Exact dimer ground states of a spin-(½, ½, 2, 2) chain with two dimers per cell

Each cell n ∈ ℤ has spins aₙ, bₙ, cₙ and dₙ of lengths ½, ½, 2 and 2 (ħ = 1), in that order. With Tₙ = aₙ + bₙ and Uₙ = cₙ + dₙ,

H = D + λV, D = Σₙ [0.5 Tₙ² + 0.5 Uₙ²], V = Σₙ [cₙ·Tₙ₊₁ + bₙ·Uₙ + aₙ₊₁·Uₙ].

Singlets on these dimers have energy 0. Bracket the range −λ₋ ≤ λ ≤ λ₊ in which no state is lower.

Bounds are rounded outwards (lower ones down, upper ones up), but values after ≈ are rounded to the nearest. Percentages come from the printed bounds.

If C is a spin, or a sum of spins, outside a dimer of total spin T, and has length at most ℓ, then −r T²/2 ≤ C·T ≤ ℓ T²/2, with r = 1 for ℓ = ½ and ℓ + 1 otherwise, the triplet being the worst case. H ≥ 0 as long as each dimer's term in D pays for its terms in λV.

For λ > 0, the terms of V, grouped by dimer, obey cₙ₋₁·Tₙ ≥ −3 Tₙ²/2 and (bₙ + aₙ₊₁)·Uₙ ≥ −2 Uₙ²/2, so λ₊ ≥ 1/3. H is also the sum of the translates of

0.5 T₂² + 0.5 U₁² + λ[c₁·T₂ + b₁·U₁ + a₂·U₁],

which on b₁…b₂ first turns negative at |λ| = 0.4573 for total spin ½, 0.5486 for 3/2, 1.2365 for 5/2 and 1.9127 for 7/2 (and no sooner for any other), so λ₊ ≥ 0.457.

Any state with ⟨λV⟩ < 0 wins once |λ| > ⟨D⟩/|⟨V⟩|. Trial states that gained little or nothing are left out. As a product state that repeats every two cells, couple d₁ + a₂ (spin 5/2) with c₁ to total spin ½, pointing down, so that ⟨c₁·d₁⟩ = −28/5, ⟨c₁·a₂⟩ = −7/5, ⟨dᶻ₁⟩ = −14/15, ⟨aᶻ₂⟩ = −7/30 and ⟨cᶻ₁⟩ = 2/3; likewise d₂ + a₃ with c₂, pointing up; point b₁ up and b₂ down. Per cell this has ⟨D⟩ = 19/15 and ⟨V⟩ = −34/15, so λ₊ ≤ 19/34 ≈ 0.5588. The best state of a finite run, with singlets elsewhere, gives λ₊ ≤ 0.5303 on c₁…b₂ (total spin 1), 0.5140 on a₁…b₂ (1) and 0.4894 on c₁…b₃ (1). Matrix-product states of bond dimension χ give λ₊ ≤ 1.3317/2.8363 ≤ 0.4696 (χ = 8) and 1.3882/2.9945 ≤ 0.4636 (χ = 16). Sharing each term among its copies in a cluster, equally or optimally, gives these lower bounds on λ₊:

best cluster tried of each length | equal shares | optimized | short of 0.4636 by | time
b₁…b₂ | 0.4573 | 0.4573 | 1.4% | 0.02 s
b₁…c₂ | 0.4573 | 0.4573 | 1.4% | 0.04 s
b₁…d₂ | 0.374 | 0.4573 | 1.4% | 0.6 s
c₁…b₃ | 0.435 | 0.4595 | 0.88% | 4 s

So 0.4595 ≤ λ₊ ≤ 0.4636. The lower bound comes from the row c₁…b₃, and the upper from the state with χ = 16, by separate certificates that are not printed.

For λ < 0, the terms of −V, grouped by dimer, obey −cₙ₋₁·Tₙ ≥ −2 Tₙ²/2 and −(bₙ + aₙ₊₁)·Uₙ ≥ −Uₙ²/2, so λ₋ ≥ 1/2. H is also the sum of the translates of

0.5 T₂² + 0.5 U₁² + λ[c₁·T₂ + b₁·U₁ + a₂·U₁],

which on b₁…b₂ first turns negative at |λ| = 0.8386 for total spin ½, 0.6888 for 3/2, 0.8674 for 5/2 and 1.1489 for 7/2 (and no sooner for any other), so λ₋ ≥ 0.688.

As a product state that repeats every cell, couple c₁ + b₂ (spin 5/2) with d₁ to total spin ½, pointing up, so that ⟨c₁·d₁⟩ = −28/5, ⟨d₁·b₂⟩ = −7/5, ⟨cᶻ₁⟩ = 14/15, ⟨bᶻ₂⟩ = 7/30 and ⟨dᶻ₁⟩ = −2/3; point a₁ up. Per cell this has ⟨D⟩ = 19/15 and ⟨V⟩ = 374/225, so λ₋ ≤ 285/374 ≈ 0.7620. Finite runs give λ₋ ≤ 0.7600 on c₁…b₂ (total spin 1), 0.7346 on a₁…b₂ (1) and 0.7101 on c₁…b₃ (1). Matrix-product states give λ₋ ≤ 0.8892/1.2645 ≤ 0.7033 (χ = 16) and 0.8955/1.2760 ≤ 0.7019 (χ = 32). Clusters give these lower bounds on λ₋:

best cluster tried of each length | equal shares | optimized | short of 0.7019 by | time
b₁…b₂ | 0.688 | 0.688 | 2.0% | 0.03 s
b₁…c₂ | 0.688 | 0.688 | 2.0% | 0.04 s
b₁…d₂ | 0.580 | 0.689 | 1.8% | 0.5 s
c₁…b₃ | 0.645 | 0.6922 | 1.4% | 3 s

So 0.6922 ≤ λ₋ ≤ 0.7019. The lower bound comes from the row c₁…b₃, and the upper from the state with χ = 32, by separate certificates that are not printed.